Sums of squares for a spin-½ chain with YIY, XZ and ZX terms

Each site n ∈ ℤ has a spin ½, with Pauli matrices Xₙ, Yₙ, Zₙ, and

H = Σₙ [YₙYₙ₊₂ + XₙZₙ₊₁ + ZₙXₙ₊₁].

Bound the ground-state energy per site, e, by writing H as a constant plus squares.

Bounds are rounded outwards (lower ones down, upper ones up), but values after ≈ are rounded to the nearest. Gaps come from the printed numbers.

Term by term, e ≥ −3. Anticommuting terms do better, with a term shared among its translates where that helps: (0.5X₁Z₂ + 0.5X₂Z₃)² = 0.5 and (Y₁Y₃ + 0.5Z₁X₂ + 0.5Z₂X₃)² = 1.5, so e ≥ −√0.5 − √1.5 ≥ −1.932.

A square A†A has a nonnegative mean, and a Pauli string's lies in [−1, 1]. Write ≃ for equality once summed over translates.
A = 6 + 3X₁Z₂ + 3Z₁X₂ − Y₂Y₃ + 3Y₁Y₃ has A†A = 64 + 36X₁Z₂ + 12Y₁Y₂ + 36Z₁X₂ − 12Y₂Y₃ + 36Y₁Y₃ ≃ 64 + 36X₁Z₂ + 36Z₁X₂ + 36Y₁Y₃.
The summand of H is then ≃ (1/36) A†A − 16/9, so e ≥ −16/9 ≈ −1.7778.

A better choice:
B = 5 + 3Z₁X₂ + 3Z₂X₃ + 3Y₁Y₃ has B†B = 52 + 30Z₁X₂ + 30Z₂X₃ + 30Y₁Y₃ ≃ 52 + 60Z₁X₂ + 30Y₁Y₃.
C = 5 + 3X₁Z₂ + 3X₂Z₃ + 3Y₁Y₃ has C†C = 52 + 30X₁Z₂ + 30X₂Z₃ + 30Y₁Y₃ ≃ 52 + 60X₁Z₂ + 30Y₁Y₃.
The summand of H is then ≃ (1/60) B†B + (1/60) C†C − 26/15, so e ≥ −26/15 ≈ −1.7333.

A better choice:
D = 4X₁Z₂ − 4Z₁X₂ − 4X₂Z₃ + 4Z₂X₃ + 9X₁X₃ − 9Z₁Z₃ has D†D = 226 + 72X₁Z₂ − 32Y₁Y₂ + 72Z₁X₂ + 72X₂Z₃ − 32Y₂Y₃ + 72Z₂X₃ + 32X₁X₃ + 162Y₁Y₃ + 32Z₁Z₃ ≃ 226 + 144X₁Z₂ − 64Y₁Y₂ + 144Z₁X₂ + 32X₁X₃ + 162Y₁Y₃ + 32Z₁Z₃.
E = 9 + 5Z₂X₃ + 5X₃Z₄ + 4X₁X₃ − 7Z₁Z₃ + 4Y₃Y₅ has E†E = 212 + 40X₁Z₂ + 90Z₂X₃ + 90X₃Z₄ + 72X₁X₃ + 56Y₁Y₃ − 126Z₁Z₃ + 50Z₂Z₄ + 72Y₃Y₅ + 40X₁Z₄ ≃ 212 + 130X₁Z₂ + 90Z₁X₂ + 72X₁X₃ + 128Y₁Y₃ − 76Z₁Z₃ + 40X₁Z₄.
F = 11 + 4X₂Z₃ + 2Z₂X₃ + 2X₃Z₄ + 4Z₃X₄ − 3X₁X₃ + 5Y₃Y₅ has F†F = 195 − 12X₁Z₂ + 88X₂Z₃ + 16Y₂Y₃ + 44Z₂X₃ + 44X₃Z₄ + 16Y₃Y₄ + 88Z₃X₄ − 66X₁X₃ + 32X₂X₄ + 8Z₂Z₄ + 110Y₃Y₅ − 12X₁Z₄ ≃ 195 + 120X₁Z₂ + 32Y₁Y₂ + 132Z₁X₂ − 34X₁X₃ + 110Y₁Y₃ + 8Z₁Z₃ − 12X₁Z₄.
The summand of H is then ≃ 0.00216 D†D + 0.0013 E†E + 0.00433 F†F − 1.60811 + 0.00036 X₁Z₂ − 0.00032 Y₁Y₂ + 0.0004 Z₁X₂ − 0.0155 X₁X₃ + 0.00738 Y₁Y₃ − 0.00496 Z₁Z₃ − 0.00004 X₁Z₄, so e ≥ −1.63707, after subtracting the sizes of the leftover strings.

Matrix-product states of bond dimension χ give e ≤ −1.295 (χ = 2), −1.414 (χ = 4), −1.424 (χ = 8) and −1.427 (χ = 16 to 32). From its unrounded means, the best has ⟨D†D⟩ = 28.7, ⟨E†E⟩ = 35.6 and ⟨F†F⟩ = 19.6. With their weights these contribute 0.062 + 0.046 + 0.085 = 0.193 to its excess of about 0.210 over −1.63707, and the leftover strings the rest. The best product state found has −1.000, which puts the correlation energy at about 0.427. Gaps to −1.427 below are fractions of that.

A semidefinite program finds the best squares built from all strings, of limited length, in a window of sites, with leftover terms of H bounded by their size:

most factors | most sites spanned | window | strings | e ≥ | gap | time
1 | 1 | 4 | 13 | −3 | 368% | 0.02 s
1 | 1 | 12 | 37 | −3 | 368% | 0.03 s
2 | 2 | 4 | 40 | −1.733 | 72% | 0.02 s
2 | 2 | 10 | 112 | −1.519 | 22% | 0.07 s
2 | 3 | 6 | 100 | −1.525 | 23% | 0.07 s
3 | 3 | 4 | 112 | −1.733 | 72% | 0.05 s
3 | 3 | 6 | 208 | −1.493 | 15% | 0.3 s
2 | 3 | 10 | 184 | −1.502 | 18% | 0.3 s
3 | 3 | 8 | 304 | −1.487 | 14% | 1 s
3 | 3 | 12 | 496 | −1.467 | 9.4% | 6 s
3 | 4 | 6 | 397 | −1.485 | 14% | 0.8 s
4 | 4 | 6 | 640 | −1.485 | 14% | 3 s

So −1.467 ≤ e ≤ −1.427. The lower bound comes from the row (3, 3, 12), by a separate certificate that is not printed.

uncertified mean | best row's optimum | trial state
YₙYₙ₊₂ | −0.400 | −0.326
XₙZₙ₊₁ | −0.533 | −0.550
ZₙXₙ₊₁ | −0.533 | −0.550
YₙYₙ₊₁ | 0.235 | 0.243
XₙXₙ₊₂ | 0.466 | 0.464
ZₙZₙ₊₂ | 0.466 | 0.464
XₙZₙ₊₃ | −0.284 | −0.291